Sharing out the kinetic energy in HeH₁₂¹³⁺ as a centred octahedron with a larger concentric octahedron

Nucleus 1 (charge 2) is at the origin; nuclei 2–7 (charge 1) are 0.4 from the origin along ±x, ±y and ±z; nuclei 8–13 (charge 1) are 0.8 from the origin along ±x, ±y and ±z. They are held fixed. An electron in ℝ³, at distances r₁, …, r₁₃ from them, has H = −½Δ − 2/r₁ − 1/r₂ − … − 1/r₁₃ in atomic units. How well do fragments of fewer than 13 nuclei bound its ground energy E from below?

Bounds are rounded outwards (lower ones down, upper ones up). Gaps, and the percentages of them closed, come from the printed bounds.

The point group Oh makes the sites within {2–7} and {8–13} equivalent. The distances are
site | to 1 | to 2–7 | to 8–13
1 | – | 0.4 (×6) | 0.8 (×6)
2 | 0.4 | 0.566 (×4), 0.8 | 0.4, 0.894 (×4), 1.2
8 | 0.8 | 0.4, 0.894 (×4), 1.2 | 1.13 (×4), 1.6

If H is an average of Hamiltonians with charges on fewer sites, E is at least the average of their ground energies, since H's ground state is a trial state for each of these fragments. If each fragment's weight is shared among its images under Oh, it's enough to match the total charges 2 on {1}, 6 on {2–7} and 6 on {8–13}. Single atoms do best with charge 14 each and the weights 1/7, 3/7 and 3/7, which gives E ≥ −98. For more sites, a search with linear programs picks weights, and charges in steps of 1. Beyond pairs it skips some sets of sites, favouring the most spread out. Pairs are certified in spheroidal coordinates, larger fragments by Birman–Schwinger.

With nearest-neighbour pairs:
−½Δ − 8/r₁ − 6/r₂ (sites 0.4 apart) ≥ −48.35, weight 1/4
−½Δ − 6/r₂ − 8/r₈ (sites 0.4 apart) ≥ −48.35, weight 3/4
The charges add up: (1/4)(8) = 2 on {1}; (1/4)(6) + (3/4)(6) = 6 on {2–7}; (3/4)(8) = 6 on {8–13}. So E ≥ −(1/4)(48.35) − (3/4)(48.35) ≥ −48.35.

With all pairs:
−½Δ − 7/r₁ − 7/r₈ (sites 0.8 apart) ≥ −34.04, weight 2/7
−½Δ − 7/r₂ − 7/r₇ (sites 0.8 apart) ≥ −34.04, weight 1/7
−½Δ − 7/r₂ − 7/r₁₃ (sites 1.2 apart) ≥ −30.43, weight 4/7
The charges add up: (2/7)(7) = 2 on {1}; (1/7)(14) + (4/7)(7) = 6 on {2–7}; (2/7)(7) + (4/7)(7) = 6 on {8–13}. So E ≥ −(2/7)(34.04) − (1/7)(34.04) − (4/7)(30.43) ≥ −31.98.

With triples:
−½Δ − 4/r₁ − 3/r₂ − 5/r₁₃ (sites 0.4, 0.8, 1.2 apart) ≥ −21.94, weight 2/9
−½Δ − 4/r₁ − 4/r₈ − 4/r₁₃ (sites 0.8, 0.8, 1.6 apart) ≥ −18.46, weight 1/9
−½Δ − 5/r₁ − 5/r₈ − 5/r₁₃ ≥ −25.42, weight 2/15
−½Δ − 5/r₂ − 5/r₇ − 5/r₉ (sites 0.8, 0.894, 0.894 apart) ≥ −26.27, weight 8/15
The charges add up: (2/9)(4) + (1/9)(4) + (2/15)(5) = 2 on {1}; (2/9)(3) + (8/15)(10) = 6 on {2–7}; (2/9)(5) + (1/9)(8) + (2/15)(10) + (8/15)(5) = 6 on {8–13}. So E ≥ −(2/9)(21.94) − (1/9)(18.46) − (2/15)(25.42) − (8/15)(26.27) ≥ −24.33.

With quadruples:
−½Δ − 4/r₁ − 4/r₂ − 1/r₉ − 5/r₁₃ (sites 0.4, 0.8, 0.8, 0.894, 1.2, 1.13 apart) ≥ −26.06, weight 1/2
−½Δ − 4/r₂ − 4/r₇ − 3/r₉ − 3/r₁₂ (sites 0.8, 0.894, 0.894, 0.894, 0.894, 1.6 apart) ≥ −21.30, weight 1/2
The charges add up: (1/2)(4) = 2 on {1}; (1/2)(4) + (1/2)(8) = 6 on {2–7}; (1/2)(6) + (1/2)(6) = 6 on {8–13}. So E ≥ −(1/2)(26.06) − (1/2)(21.30) ≥ −23.68.

All 13 nuclei together, with 20 Sturmian shells each, give −21.5298 ≤ E ≤ −21.5267 in 2.1 s. Gaps are measured from −21.5267.
fragments | site sets tried | lower | gap/(−E) | previous gap closed | added time
atoms | 3 | −98 | 355% | – | –
nearest-neighbour pairs | 2 | −48.35 | 125% | 65% | 0.1 s
all pairs | 9 | −31.98 | 49% | 61% | 0.2 s
triples | 11 | −24.33 | 13% | 73% | 7.6 s
quadruples | 11 | −23.68 | 10% | 23% | 12 s

By weight, the chosen pairs are 1.03 apart, against 0.844 over all 78 pairs. Searching again without one pair and its equivalents takes −31.98 to −34.62 for {1,8}, −32.72 for {2,7} and −32.57 for {2,13}. The pair bound lets each fragment choose its own state, with these uncertified moments:
state | ⟨−½Δ⟩ | ⟨1/r⟩ at 1 | ⟨1/r⟩ at 2–7 | ⟨1/r⟩ at 8–13
{1,8}, charges 7, 7 | 22.1 | 4.01 | – | 4.01
{2,7}, charges 7, 7 | 22.1 | – | 4.01 | –
{2,13}, charges 7, 7 | 24.0 | – | 3.89 | 3.89
all 13 | 6.0 | 3.37 | 2.22 | 1.25
On average they pay 23.2 of kinetic energy for 55.2 of attraction, where the real state pays 6.0 for 27.5.